Ising model on the lattice of A15 chains, with J₁, J₂, J₄ and h

The infinite lattice of A15 chains has sites (0,2,−1), (2,−1,0), (2,1,0), (0,2,1), (−1,0,2), (1,0,2), repeated with periods (4,0,0), (0,4,0) and (0,0,4), with metric R² = x² + y² + z². Each site has a spin σ = ±1, and H = Σ J σᵢσⱼ − Σ h σᵢ, counting each pair once, with couplings labelled by symmetry class.

class | R² | example | pairs per site
1 | 4 | (2,−1,0) to (2,1,0) | 1
2 | 6 | (2,1,0) to (0,2,1) | 4
4 | 16 | (−2,1,0) to (2,1,0), no site at its midpoint | 2

Bound the ground-state energy per site, E₀, for (J₁, J₂, J₄, h) = (−5, 1, 2, 11), (3, −1, 1, 3), (−3, 1, 1, 9) and (4, 3, −1, 11).

With spatial averages M = ⟨σ⟩ and C = ⟨σᵢσⱼ⟩, the energy per site is E = J₁C₁ + 4J₂C₂ + 2J₄C₄ − hM. An inequality that holds in every state of a small cluster can be averaged over all the cluster's symmetry images. That makes it a linear constraint on these moments in any configuration, periodic or not. Below, a, b, c, … are the values on a cluster's sites, in order, and brackets give the classes of their pairs. Each step adds a constraint that the last optimum violates, and minimizes E again. The steps were picked from a wider search, with the final certificate known.

For (−5, 1, 2, 11), E = −11M − 5C₁ + 4C₂ + 4C₄. Term by term, E ≥ −24 at the moments (M, C₁, C₂, C₄) = (1, 1, −1, −1).
On the pair a (−2,1,0), b (2,1,0) [in class 4], L₁ = ⟨(1−a)(1−b)⟩ = 1 − 2M + C₄ ≥ 0. It was −2 at the last optimum; now linear programming gives E ≥ −16 at (1, 1, −1, 1).
On (2,1,0), (0,2,1) [in class 2], L₂ = ⟨(1−a)(1−b)⟩ = 1 − 2M + C₂ ≥ 0. It was −2; now E ≥ −13 at (0, 1, −1, −1).
On the equilateral triangle a (2,1,0), b (0,2,1), c (1,0,2) [all pairs in class 2], ⟨(a+b+c)²⟩ = 3 + 6C₂ ≥ 1, as the sum is odd, so L₃ = 1 + 3C₂ ≥ 0. It was −2; now E ≥ −34/3 at (1/3, 1, −1/3, −1/3).
On a (0,2,−1), b (−2,1,0), c (2,1,0), d (0,2,1), e (1,0,2) [ad in class 1; ab, ac, bd, cd, ce, de in 2; ae, be in a further class 3, with R² = 14; bc in 4], ⟨(b+c+2d+e−a−1)²⟩ = 9 − 8M − 4C₁ + 10C₂ + 2C₄ ≥ 1, so L₄ = 4 − 4M − 2C₁ + 5C₂ + C₄ ≥ 0. It was −4/3; now E ≥ −21/2 at (1/2, 1, 0, 0).
On (2,−1,0), (2,1,0), (0,2,1) [ab in 1; bc in 2; ac in 3], (b+c−a)² ≥ 1 gives 1 − C₁ + C₂ − C₃ ≥ 0. On a (−2,1,0), b (2,1,0), c (0,−2,1), d (0,2,1), e (1,0,2) [ad, bd, be, ce, de in 2; ac, ae, bc in 3; ab, cd in 4], ⟨(a+b+c+d+e−2)²⟩ = 9 − 20M + 10C₂ + 4C₄ + 6C₃ ≥ 1, so 4 − 10M + 5C₂ + 2C₄ + 3C₃ ≥ 0. Adding these two with weights 3 and 1 cancels C₃ and leaves L₅ = 7 − 10M − 3C₁ + 8C₂ + 2C₄ ≥ 0. It was −1; now E ≥ −10 at (3/5, 1, 1/5, 1/5).
The certificate is E + 10 = 3L₁ + (1/2)L₅ + (7/2)(1 − C₁), in which no term is negative. From above, a search of periodic cells suggests σ = −1 only at (0,2,−1), (0,2,1), (−1,0,2), (1,0,2), (3,0,2), (5,0,2), (0,2,3), (0,2,5), with periods (4,4,4), (4,−4,4), (−4,4,4) (24-site cell). Per cell 0 of 24, 48 of 96 and 32 of 48 pairs are antiparallel, and the moments are (1/3, 1, 0, −1/3), so E₀ = −10.
Relative to the ordering energy (a uniformly random configuration’s energy minus this one’s), 10, the gap went 140%, 60%, 30%, 13%, 5.0%, 0, and dropping one constraint reopens it to 60% (L₁) or 5.0% (L₅). The simpler choice of σ = −1 only where y + z ≡ 2 mod 8 (12-site cell) has moments (2/3, 1, 1/3, 1/3), so the certificate's nonzero term is L₅ = 2/3, and it lies (1/2)·(2/3) = 1/3 above the lower bound.

For (3, −1, 1, 3), E = −3M + 3C₁ − 4C₂ + 2C₄. With L₁ to L₅, E ≥ −9 at (0, −1, 1, −1).
On (−2,1,0), (2,1,0), (0,2,1) [ac, bc in 2; ab in 4], (a+b−c)² ≥ 1 gives L₆ = 1 − 2C₂ + C₄ ≥ 0. It was −2; now E ≥ −8 at (1, −1, 1, 1).
On (2,−1,0), (2,1,0) [in class 1], L₇ = ⟨(1−a)(1−b)⟩ = 1 − 2M + C₁ ≥ 0. It was −2; now E ≥ −5 at (0, −1, 1, 1).
The certificate is E + 5 = 2L₆ + (3/2)L₇ + (3/2)(1 + C₁). Take σ = −1 only at (−1,0,−2), (3,0,−2), (0,−2,−1), (2,−1,0), (−2,1,0), (2,3,0), (0,2,1), (1,0,2), (5,0,2), (0,−2,3), (2,1,4), (0,2,5), with periods (4,4,4), (4,−4,4), (−4,4,4) (24-site cell). Per cell 24 of 24, 48 of 96 and 48 of 48 pairs are antiparallel, and the moments are (0, −1, 0, −1), so E₀ = −5.
Relative to the ordering energy, 5, the gap went 80%, 60%, 0, and dropping one constraint reopens it to 80% (L₆) or 60% (L₇). The simpler choice of σ = +1 everywhere has moments (1, 1, 1, 1), so the certificate's nonzero term is 1 + C₁ = 2, and it lies (3/2)·2 = 3 above the lower bound.

For (−3, 1, 1, 9), E = −9M − 3C₁ + 4C₂ + 2C₄. With L₁ to L₇, E ≥ −36/5 at (3/5, 1, 1/5, 1/5).
On a (1,0,−2), b (2,−1,0), c (−2,1,0), d (2,1,0), e (0,−2,1), f (0,2,1), g (−1,0,2), k (1,0,2), add these lines, whose means follow the arrows:
  −d − 2b − 3(a + c + e + f + k) → −18M
  −bd − 5gk → −6C₁
  5bk + ab + be + cf + cg + df + ek + fk → 12C₂
  ak + cd + ef → 3C₄
  ac + ae + af + ce − 4bg → 0, in class 3
Over 2⁸ states the least sum is −13, so L₈ = 13 − 18M − 6C₁ + 12C₂ + 3C₄ ≥ 0. It was −4/5; now E ≥ −7 at (2/3, 1, 1/3, 1/3).
The certificate is E + 7 = (5/4)L₁ + L₂ + (1/4)L₈ + (3/2)(1 − C₁). Take σ = −1 only where y + z ≡ 2 mod 8 (12-site cell). Per cell 0 of 12, 16 of 48 and 8 of 24 pairs are antiparallel, which matches the optimum, so E₀ = −7.
Relative to the ordering energy, 7, the gap went 2.9%, 0, and dropping one constraint reopens it to 7.9% (L₁), 4.8% (L₂) or 2.9% (L₈). For general couplings the multipliers are (4J₄ + h − 8J₂)/4 on L₁, h − 4J₂ − 4J₄ on L₂, (8J₂ + 4J₄ − h)/12 on L₈ and (h − 2J₁ − 8J₂ − 4J₄)/2 on (1 − C₁). Varying h alone, the proof holds for 8 ≤ h ≤ 12. Below 8 the structure is beaten by σ = −1 only at (0,2,−1), (0,2,1), (−1,0,2), (1,0,2), (3,0,2), (5,0,2), (0,2,3), (0,2,5), with periods (4,4,4), (4,−4,4), (−4,4,4) (24-site cell), with moments (1/3, 1, 0, −1/3). Above 12 it is beaten by σ = +1 everywhere, with moments (1, 1, 1, 1).

For (4, 3, −1, 11), E = −11M + 4C₁ + 12C₂ − 2C₄. With L₁ to L₈, E ≥ −11 at (1/3, −1/3, −1/3, 1).
On the tetrahedron a (2,−1,0), b (2,1,0), c (1,0,2), d (3,0,2) [ab, cd in 1; ac, ad, bc, bd in 2], ⟨(a+b+c+d−1)²⟩ = 5 − 8M + 4C₁ + 8C₂ ≥ 1, so L₉ = 1 − 2M + C₁ + 2C₂ ≥ 0. It was −2/3; now E ≥ −25/3 at (1/3, 1/3, −1/3, 1).
On a (−1,0,−2), b (1,0,−2), c (0,−2,−1), d (0,2,−1), e (−2,−1,0), f (2,−1,0), g (−2,1,0), k (2,1,0), l (0,−2,1), m (0,2,1), o (−1,0,2), p (1,0,2), add:
  −2(a + b + c + d + e + f + g + k + l + m + o + p) → −24M
  ab + cl + dm + eg + fk + op → 6C₁
  ac + ad + ae + ag + bc + bd + bf + bk + ce + cf + dg + dk + el + eo + fl + fp + gm + go + km + kp + lo + lp + mo + mp → 24C₂
  −(ao + bp + cd + ef + gk + lm) → −6C₄
Over 2¹² states the least sum is −16, so L₁₀ = 8 − 12M + 3C₁ + 12C₂ − 3C₄ ≥ 0. It was −2; now E ≥ −22/3 at (0, −1/3, −1/3, 1).
On a cluster of 11 sites, optimized weights (not listed), checked on all 2¹¹ states, give L₁₁ = 26 − 21M + 11C₁ + 46C₂ − 12C₄ ≥ 0. It was −5; now E ≥ −107/15 at (1/5, −1/3, −2/15, 1).
The certificate is E + 107/15 = (51/25)L₉ + (38/75)L₁₀ + (1/25)L₁₁. Take σ = −1 only where 5x − 5y + 2z ≡ 0, 1, 7, 8, 9, 19 mod 20 (30-site cell). Per cell 16 of 30, 76 of 120 and 8 of 60 pairs are antiparallel, and the moments are (1/5, −1/15, −4/15, 11/15), so E₀ = −107/15.
Relative to the ordering energy, 107/15, the gap went 54%, 17%, 2.8%, 0, and dropping one constraint reopens it to 19% (L₉), 10% (L₁₀) or 2.8% (L₁₁). The simpler choice of σ = −1 only at (1,0,−2), (3,0,−2), (0,2,1), (3,0,2), (2,3,4), (3,0,6), (0,2,7), with periods (4,0,0), (0,4,0), (0,0,12) (18-site cell) has moments (2/9, −1/9, −2/9, 7/9), so the certificate's nonzero term is L₁₁ = 5/9, and it lies (1/25)·(5/9) = 1/45 above the lower bound.

The searches whose results were kept took 1 s.